A ladder of bounds on the lowest ¹A₁, ³A₁ and ³B₂ levels of LiHeH₂⁵⁺ (75° rhombus, R = 1.25 bohr)

Two electrons move in the continuum around fixed nuclei: H(1), Li, H(2) and He go round a rhombus of side R, whose angle at H(1) is 75°, where R = 1.25. In atomic units Ĥ = h₁ + h₂ + 1/r₁₂, with h = −∇²/2 − 1/r_H(1) − 3/r_Li − 1/r_H(2) − 2/r_He. Energies omit the nuclear repulsion, 2·2/1.25 + 2·3/1.25 + 6/1.5219 + 1/1.9834 ≈ 12.447. The point group is C2v, with H(1) at (0, 0.99, −0.11), Li at (0, 0, 0.65), H(2) at (0, −0.99, −0.11) and He at (0, 0, −0.87). In each of the sectors ¹A₁ (totally symmetric), ³A₁ and ³B₂ (transforming like y), the levels are E₀ ≤ E₁ ≤ …, with each multiplet counted once. Enclose E₀.

Bounds are rounded outwards (lower ones and ρ down, upper ones up). Percentage gaps come from the printed numbers.

The simplest bound unites the centres. With the hydrogen-like g_A = −∇²/2 − 7/r_A, h = (1/7)g_H(1) + (3/7)g_Li + (1/7)g_H(2) + (2/7)g_He, so dropping the repulsion and filling each g's shells gives at least −49 for singlets (1s²) and −30.625 for triplets (1s 2s). The states of h below −1.85 are counted by the eigenvalues above 1 of its Birman–Schwinger kernel. Expanding that in 1540 Sturmians, with a bound on the rest, shows that eigenvalue number 14 is at most 0.969, so there are only 13: 6×a₁ + 3×b₂ + 3×b₁ + a₂. Gaussian orbitals |i⟩ approximate those, and 3×a₁ + b₂ + 2×b₁ more allow for correlation. Bounds on their residuals prove h ≥ Σ eᵢ|i⟩⟨i| − 1.85(1 − P), where P projects on all 19. These are the main ones used below, with their radius about the centre of charge, their mean inverse distance from each kind of centre (which shows where they sit) and their e:

orbital | √⟨r²⟩ | ⟨1/r_H(1)⟩ | ⟨1/r_Li⟩ | ⟨1/r_He⟩ | e
1a₁ | 0.810 | 0.85 | 2.86 | 0.74 | −7.513
2a₁ | 1.03 | 0.86 | 0.99 | 1.97 | −5.528
1b₂ | 1.24 | 1.12 | 0.88 | 0.78 | −4.255
3a₁ | 1.4 | 0.96 | 0.93 | 1.08 | −3.396
4a₁ | 1.8 | 0.60 | 0.88 | 0.62 | −3.044
2b₂ | 1.7 | 0.69 | 0.74 | 0.69 | −2.686
5a₁ | 2.1 | 0.58 | 0.66 | 0.66 | −2.470
3b₂ | 2.5 | 0.54 | 0.50 | 0.46 | −2.092

¹A₁ has 9·10/2 (a₁⊗a₁) + 4·5/2 (b₂⊗b₂) + 5·6/2 (b₁⊗b₁) + 1·2/2 (a₂⊗a₂) = 71 configurations. ³A₁ has 9·8/2 (a₁⊗a₁) + 4·3/2 (b₂⊗b₂) + 5·4/2 (b₁⊗b₁) = 52 configurations. ³B₂ has 9·4 (a₁⊗b₂) + 5·1 (b₁⊗a₂) = 41 configurations. Without repulsion a configuration has its bare energy, the sum of its e. A state with an electron outside P is only known to lie above −7.513 − 1.85 = −9.363, a ceiling on every bound from these orbitals. Bazley's projection restores part of the repulsion: by Cauchy–Schwarz, 1/r₁₂ is at least the operator that is (Q r₁₂ Q)⁻¹ on a set Q of configurations and 0 elsewhere, so that replacement lowers every level.

Alone in Q, a configuration is lifted by 1/⟨r₁₂⟩, which is less than its true ⟨1/r₁₂⟩, while the others stay at their bare energies. The lowest few are:

sector | configuration | bare | ⟨r₁₂⟩ | bare + 1/⟨r₁₂⟩ | ⟨1/r₁₂⟩
¹A₁ | (1a₁)² | −7.513 − 7.513 = −15.026 | 0.7790 | −13.74 | 1.77
¹A₁ | 1a₁ 2a₁ | −7.513 − 5.528 = −13.041 | 1.328 | −12.29 | 1.03
¹A₁ | (2a₁)² | −5.528 − 5.528 = −11.056 | 1.104 | −10.15 | 1.26
¹A₁ | 1a₁ 3a₁ | −7.513 − 3.396 = −10.909 | 1.537 | −10.26 | 0.888
³A₁ | 1a₁ 2a₁ | −7.513 − 5.528 = −13.041 | 1.515 | −12.38 | 0.739
³A₁ | 1a₁ 3a₁ | −7.513 − 3.396 = −10.909 | 1.578 | −10.28 | 0.734
³A₁ | 1a₁ 4a₁ | −7.513 − 3.044 = −10.557 | 1.656 | −9.95 | 0.736
³A₁ | 1a₁ 5a₁ | −7.513 − 2.470 = −9.983 | 2.154 | −9.52 | 0.558
³B₂ | 1a₁ 1b₂ | −7.513 − 4.255 = −11.768 | 1.443 | −11.07 | 0.798
³B₂ | 1a₁ 2b₂ | −7.513 − 2.686 = −10.199 | 1.770 | −9.63 | 0.678
³B₂ | 2a₁ 1b₂ | −5.528 − 4.255 = −9.783 | 1.583 | −9.15 | 0.723
³B₂ | 1a₁ 3b₂ | −7.513 − 2.092 = −9.605 | 2.497 | −9.20 | 0.481

With Q made of all configurations of the lowest orbitals (22 s in all), each sector's first two levels are bounded as follows:

orbitals | size of Q in ¹A₁ | E₀ ≥ | E₁ ≥ | size of Q in ³A₁ | E₀ ≥ | E₁ ≥ | size of Q in ³B₂ | E₀ ≥ | E₁ ≥
1 | 1 | −13.743 | −13.041 | 0 | −13.041 | −10.909 | 0 | −11.768 | −10.199
2 | 3 | −13.708 | −12.213 | 1 | −12.381 | −10.909 | 0 | −11.768 | −10.199
3 | 4 | −13.703 | −12.212 | 1 | −12.381 | −10.909 | 2 | −11.075 | −10.199
4 | 5 | −13.700 | −12.212 | 1 | −12.381 | −10.909 | 2 | −11.075 | −10.199
6 | 12 | −13.665 | −12.179 | 6 | −12.359 | −10.267 | 4 | −11.065 | −10.199
9 | 21 | −13.654 | −12.159 | 12 | −12.352 | −10.267 | 10 | −11.055 | −9.621
13 | 34 | −13.651 | −12.157 | 21 | −12.351 | −10.265 | 21 | −11.041 | −9.619
16 | 53 | −13.609 | −12.139 | 37 | −12.338 | −10.239 | 35 | −11.028 | −9.585
19 | 71 | −13.563 | −12.101 | 52 | −12.333 | −10.235 | 41 | −11.026 | −9.583

For a normalized ψ of K symmetrized correlated Gaussians, λ = ⟨Ĥ⟩ is an upper bound and r = (Ĥ − λ)ψ is the residual. If λ < ρ ≤ E₁, then (Ĥ − E₀)(Ĥ − ρ) ≥ 0, which gives Temple's E₀ ≥ λ − ‖r‖²/(ρ − λ). Even with half its kinetic energy, h is certified to stay above −13.1. So with T the electrons' kinetic energy and any s > 0, Ĥ + c ≥ (T + s)/2 for c = 26.2 + s/2. Dividing the product by Ĥ + c discounts the residual's short wavelengths, and gives the weighted bound E₀ ≥ λ − μ(ρ + c)/(ρ − λ) for a certified μ ≥ 2⟨r|(T + s)⁻¹|r⟩. Both norms are rounded up far enough to cover the rounding of λ.

¹A₁ has ρ = −12.101, s = 5 and c = 28.7:

K | λ | ‖r‖² | μ | Temple's bound | weighted bound | seconds
4 | −13.299 | 25.3 | 0.239 | −34.5 | −16.611 | 0.4
8 | −13.396 | 16.6 | 0.0982 | −26.3 | −14.655 | 0.8
16 | −13.433 | 9.44 | 0.0236 | −20.53 | −13.728 | 1.8
32 | −13.4426 | 4.40 | 0.00412 | −16.73 | −13.4936 | 3.8
64 | −13.44409 | 2.10 | 0.000502 | −15.01 | −13.45030 | 9.5
128 | −13.444270 | 0.888 | 4.99×10⁻⁵ | −14.106 | −13.444887 | 29
256 | −13.4442868 | 0.348 | 6.12×10⁻⁶ | −13.704 | −13.4443625 | 100

In the last row ρ − λ = 1.3432868, so the weighted bound subtracts 6.12×10⁻⁶·16.599/1.3432868 ≤ 0.0000757.

³A₁ has ρ = −10.235, s = 5 and c = 28.7:

K | λ | ‖r‖² | μ | Temple's bound | weighted bound | seconds
4 | −12.201 | 21.6 | 0.192 | −23.2 | −14.005 | 0.3
8 | −12.265 | 16.8 | 0.0921 | −20.55 | −13.103 | 0.7
16 | −12.305 | 8.89 | 0.0193 | −16.60 | −12.478 | 1.5
32 | −12.3127 | 4.96 | 0.00411 | −14.70 | −12.3493 | 3.2
64 | −12.31426 | 1.79 | 0.000502 | −13.176 | −12.31872 | 8.4
128 | −12.314450 | 0.838 | 5.37×10⁻⁵ | −12.718 | −12.314927 | 27
256 | −12.3144686 | 0.310 | 6.26×10⁻⁶ | −12.464 | −12.3145242 | 100

In the last row ρ − λ = 2.0794686, so the weighted bound subtracts 6.26×10⁻⁶·18.465/2.0794686 ≤ 0.0000556.

³B₂ has ρ = −9.583, s = 5 and c = 28.7:

K | λ | ‖r‖² | μ | Temple's bound | weighted bound | seconds
4 | −10.897 | 16.3 | 0.145 | −23.4 | −13.007 | 0.3
8 | −10.959 | 10.7 | 0.0578 | −18.74 | −11.763 | 0.7
16 | −10.986 | 5.75 | 0.0157 | −15.09 | −11.200 | 1.5
32 | −10.9929 | 3.11 | 0.00349 | −13.20 | −11.0403 | 3.4
64 | −10.99428 | 1.60 | 0.000555 | −12.13 | −11.00180 | 9.4
128 | −10.99449 | 0.517 | 8.08×10⁻⁵ | −11.361 | −10.99559 | 26
256 | −10.994519 | 0.248 | 1.09×10⁻⁵ | −11.171 | −10.994667 | 110

In the last row ρ − λ = 1.411519, so the weighted bound subtracts 1.09×10⁻⁵·19.117/1.411519 ≤ 0.000148.

Here are the lower bounds together. In brackets is each one's gap to the best upper bound, relative to the ionization energy (the ion's ground energy, from a separate trial function, less this level's upper bound: −7.511 + 13.444 = 5.933 for ¹A₁, −7.511 + 12.314 = 4.803 for ³A₁, −7.511 + 10.994 = 3.483 for ³B₂).

method | ¹A₁ | ³A₁ | ³B₂
united centres | −49 (599%) | −30.625 (381%) | −30.625 (564%)
bare | −15.026 (27%) | −13.041 (15%) | −11.768 (22%)
Bazley, one configuration | −13.743 (5.0%) | −12.381 (1.4%) | −11.076 (2.3%)
Bazley, 19 orbitals | −13.563 (2.0%) | −12.333 (0.39%) | −11.026 (0.90%)
Temple | −13.704 (4.4%) | −12.464 (3.1%) | −11.171 (5.1%)
weighted | −13.4443625 (0.0013%) | −12.3145242 (0.0012%) | −10.994667 (0.0042%)
E₀ ∈ | [−13.4443625, −13.4442868] | [−12.3145242, −12.3144686] | [−10.994667, −10.994519]

³A₁ − ¹A₁ is in [1.1297626, 1.1298939], and the first row whose bound on ³A₁ proves that order is "bare". ³B₂ − ¹A₁ is in [2.4496198, 2.4498435], and the first row whose bound on ³B₂ proves that order is "bare". Adding at least 12.446 for the centres puts ¹A₁ above −0.999, at least 6.223 above separated ground-state Li⁺ + He²⁺ + H⁺ + H⁺ (at most −(3 − 5/16)² ≤ −7.222, by a screened 1s² trial function). Adding at least 12.446 for the centres puts ³A₁ above 0.131, at least 6.631 above separated ground-state Li²⁺ + He⁺ + H⁺ + H⁺ (−9/2 − 2 = −6.5). The lowest triplet is ³A₁, as the same methods give ³B₂ ≥ −10.994667, ³B₁ ≥ −10.412 and at least −9.363 in every other sector. The last trial functions have these means, which are not bounds (Σ runs over the electrons, and equivalent centres are averaged):

state | kinetic energy | r₁₂ | 1/r₁₂ | Σ1/r_H(1) | Σ1/r_Li | Σ1/r_He
¹A₁ | 6.693 | 0.985 | 1.378 | 1.733 | 4.879 | 1.706
³A₁ | 7.197 | 1.57 | 0.706 | 1.682 | 3.795 | 2.735
³B₂ | 6.070 | 1.54 | 0.742 | 1.947 | 3.624 | 1.520